Frustrating spins 1/2 on a polyhedron of 2 triangles and 10 quadrilaterals

All 13 sites have spin s = 1/2. H = Σ J Sᵢ·Sⱼ over 23 bonds:
J = 1 on the path 2–3–…–12, 1–3, 1–9, 2–5, 3–8, 4–7, 5–13, 6–11, 7–10, 9–12, 11–13
J = x on 1–2, 5–9, 12–13
As x rises from 0, bound the first point x* at which the ground state's total spin changes.

Bounds are rounded outwards (lower ones down, upper ones up), and the intercepts and slopes of the states' lines are rounded up. Percentages come from the printed bounds.

Write H = A + xB. For x ≤ 0, Lieb–Mattis applies to the sublattices {1,2,4,6,8,10,12,13} and {3,5,7,9,11}, of spins 8×1/2 = 4 and 5×1/2 = 5/2, so S = 3/2. Let E be the lowest energy with S = 3/2, and F that of the other 6 sectors. Certified diagonalization (0.3 s) gives, at x = 0:
S | multiplets | energy ≥ | slope ⟨B⟩ ≤
1/2 | 429 | −6.412 | −0.430
3/2 | 572 | −7.184 | 0.580
5/2 | 429 | −5.755 | 0.614
7/2 | 208 | −3.789 | 0.663
9/2 | 65 | −1.296 | 0.713
The 2 sectors left out have energy ≥ 1.659.

Split B into solvable pieces:
  S₁·S₂ ≥ −(1/2)×(1/2 + 1) = −0.75; likewise S₁₂·S₁₃
  S₅·S₉ ≥ −(1/2)×(1/2 + 1) = −0.75
So B ≥ −2×0.75 − 0.75 = −2.25. By Weyl, F ≥ −6.412 − 2.25x while E's state at x = 0 gives E ≤ −7.183 + 0.58x, so x* ≥ 0.771/2.83 ≥ 0.272.

E and F are concave, so they lie above their chords and below their states' lines ⟨A⟩ + x⟨B⟩. The spin holds while one of E's lines is under F's chords, and has changed once one of F's lines is under E's chords. A coarse scan first finds the spin changed at x = 1, so start there.
x = 1: E ≥ −6.76 with line −6.906 + 0.148x, and F ≥ −7.074 (S = 1/2) with line −6.075 − 0.997x.
  −7.183 + 0.58x minus F's chord is −0.771 at 0 and 0.471 at 1, so x* ≥ 1×0.771/1.242 ≥ 0.62.
  −6.075 − 0.997x minus E's chord is 1.109 at 0 and −0.312 at 1, so x* ≤ 1×1.109/1.421 ≤ 0.79.
x = 0.7: E ≥ −6.839 with line −7.092 + 0.363x, and F ≥ −6.813 (S = 1/2) with line −6.285 − 0.753x.
  [0, 0.7] is safe: at worst, at 0.7, −6.837 < −6.813.
  −7.092 + 0.363x minus F's chord is −0.0249 at 0.7 and 0.345 at 1, so x* ≥ 0.7 + 0.3×0.0249/0.3699 ≥ 0.7201.
  −6.285 − 0.753x minus E's chord is 0.0269 at 0.7 and −0.278 at 1, so x* ≤ 0.7 + 0.3×0.0269/0.3049 ≤ 0.7265.
x = 0.73: E ≥ −6.828 with line −7.0802 + 0.3457x, and F ≥ −6.8353 (S = 1/2) with line −6.2701 − 0.7741x.
  −7.0802 + 0.3457x minus F's chord is −0.02521 at 0.7 and 0.007461 at 0.73, so x* ≥ 0.7 + 0.03×0.02521/0.032671 ≥ 0.7231.
  −6.2701 − 0.7741x minus E's chord is 0.02703 at 0.7 and −0.007193 at 0.73, so x* ≤ 0.7 + 0.03×0.02703/0.034223 ≤ 0.7237.

So 0.7231 ≤ x* ≤ 0.7237. The width is 0.083% of the lower end, and Weyl's bound reached 38% of that end. To first order in x, S = 1/2 would cross at (−6.412 + 7.184)/(0.58 + 0.43) ≈ 0.764. Classical spins start to cant near 0.552. Further diagonalization finds a ground state with S = 1/2 at x = 0.726, 1, 1.5, 2, 3, 5 and 10.